Lower bounds from spin-reflection positivity for a C₁₂H₁₂ hydrocarbon with one hexagon in the Pariser–Parr–Pople model

The molecule is C₁₂H₁₂, with the SMILES C=CC(=C)C1=CC(=C)C(=C)C=C1. Its 12 carbons, numbered in that order, have one π orbital each, and the 12 bonds are 1–2–3–4, 5–6–7–8, 9–10, 11–12, 3–5, 5–12, 7–9 and 9–11. The Hamiltonian is H = −Σ tᵢⱼhᵢⱼ + U Σ nᵢ↑nᵢ↓ + Σ Vᵢⱼ(nᵢ − 1)(nⱼ − 1), where hᵢⱼ = Σσ (c†ᵢσ cⱼσ + h.c.) hops along a bond. The hopping tᵢⱼ is 2.2 eV on 2–3, 3–5, 5–12, 6–7, 7–9 and 9–11, and 2.6 eV on the other bonds, with U = 8 eV. The geometry is idealized as flat, with bonds of 1.4 Å, regular rings, radial bonds from the rings and 120° angles in the chains; 1–2–3–5 and 2–3–5–6 are trans. The last sum has each pair of atoms once. At r Å apart, Vᵢⱼ is the screened form U/(2√(1 + 0.6117r²)) rounded to 0.01 eV, which at the shortest distances gives 2.70 eV at 1.40 Å, 1.87 eV at 2.42 Å and 1.66 eV at 2.80 Å.

E(M) is the lowest energy of this finite lattice model with 12 π electrons and Sᶻ = M, that is, with total spin at least M. We certify these energies and the spin gap.

Bounds are rounded outwards (lower ones down, upper ones up), unless marked ≈. Differences and percentages come from the printed numbers.

Atoms 1, 3, 6, 8, 9 and 12 form one sublattice, against six in the other, and we start from half the difference, M = 0. Exchange particles and holes for the down spins, with a sign on one sublattice. A state becomes a 924×924 matrix W, indexed by the occupations a of six up electrons and b of six down holes. H acts as L(W) = TW + WT + D∘W, where T is the spinless hopping, ∘ multiplies entries, and D(a, b) = ½Σᵢⱼ Vᵢⱼ(aᵢ − bᵢ)(aⱼ − bⱼ) with Vᵢᵢ = 8 eV. Moving one electron from atom 1 to 2 costs D = 8 − 2.7 = 5.3 eV. The matrix V has no eigenvalue below 4.58 eV, so the cross term −a·Vb is minus a Gram matrix.

Replacing a Hermitian W by |W| can't raise that term and changes no other, so some lowest state has W₀ ⪰ 0 (Lieb). If W ≻ 0 and L(W) ⪰ eW, then E(0) tr(W₀W) = tr(W₀L(W)) ≥ e tr(W₀W). This matrix form of Barta's bound needs only 924×924 factorizations for 853,776 amplitudes. The Hückel levels are ±5.415, ±4.370, ±3.026, ±2.894, ±1.695 and ±0.879 eV. W = 1 has L(W) = 2T, so the lowest six give e ≈ 2×(−18.279) = −36.558 eV. The best determinant found gives −20.76678 eV and a converged Lanczos vector −23.40138 eV. Errors below are measured from the latter, as shares of the correlation energy between the two, 2.63460 eV.

The matrix exp(−βT) is a projected spin-density-wave state, and multiplying its entries by exp(−gD), a Jastrow factor, keeps it positive (β and g are in 1/eV). With tr W² = 1 and δ = 10⁻⁷ added to the diagonal, the largest e and the Rayleigh quotient bracket E(0) (a dash is below −100):

β | g = 0 | g = 0.02 | g = 0.05 | g = 0.07 | g = 0.1
0.2 | [−26.0, −18.5] | [−26.5, −17.8] | [−27.4, −16.5] | [−28.0, −15.5] | [−28.9, −14.0]
0.4 | [–, −21.4] | [−62, −21.7] | [−24.5, −21.6] | [−24.9, −21.2] | [−25.9, −20.2]
0.5 | [–, −21.4] | [−90, −22.0] | [−29.3, −22.44] | [−24.30, −22.3] | [−25.3, −21.6]
1 | [–, −20.6] | [–, −21.7] | [−60, −22.83] | [−43, −23.14] | [−36, −23.05]
2 | [–, −20.2] | [–, −21.4] | [−99, −22.59] | [−81, −22.98] | [−74, −23.00]
5 | [–, −20.1] | [–, −21.3] | [–, −22.54] | [–, −22.94] | [–, −22.97]

The best lower bound here, at β = 0.5 and g = 0.07, errs by 34%, and the best upper bound, at β = 1 and g = 0.07, by 9.9%. The latter state's own lower bound is worse than that of W = 1. Lanczos vectors grown from W = 1 needn't be positive, so δ is tuned for their lower bounds.

steps | least eigenvalue of W | δ | E(0) ≥ | error | E(0) ≤ | error
4 | −0.04 | 0.1 | −29.48 | 231% | −18.169 | 199%
8 | −0.01 | 0.1 | −25.72 | 88% | −22.621 | 30%
12 | −0.006 | 0.1 | −28.92 | 209% | −23.360 | 1.6%
16 | −5×10⁻⁴ | 0.01 | −29.02 | 213% | −23.4000 | 0.052%
24 | −10⁻⁵ | 10⁻⁴ | −24.38 | 37% | −23.40137 | 0.00038%

After 79 Lanczos steps, W's eigenvalues begin 0.847, 0.280, 0.222, 0.179 and 0.171, and 14 of the 924 are below 10⁻⁷. With δ = 10⁻⁹ it proves −23.40139 ≤ E(0) ≤ −23.40138 eV, in 6.9 s. Other sectors go the same way.

M | size of W | free electrons | E(M) ≥ | E(M) ≤ | E(M) − E(M − 1)
0 | 924 | −36.558 | −23.4014 | −23.4013 | –
1 | 792 | −34.800 | −22.1093 | −22.1092 | [1.2920, 1.2922]
2 | 495 | −31.410 | −19.8531 | −19.8530 | [2.2561, 2.2563]
3 | 220 | −25.622 | −16.2609 | −16.2608 | [3.5921, 3.5923]
4 | 66 | −19.570 | −12.2024 | −12.2023 | [4.0584, 4.0586]
5 | 12 | −10.830 | −6.5521 | −6.5520 | [5.6502, 5.6504]
6 | 1 | 0.000 | 0.0000 | 0.0000 | [6.5520, 6.5521]

So the ground state is a singlet, and the lowest state of higher spin is 1.2920 to 1.2922 eV above it, against 1.758 eV for free electrons.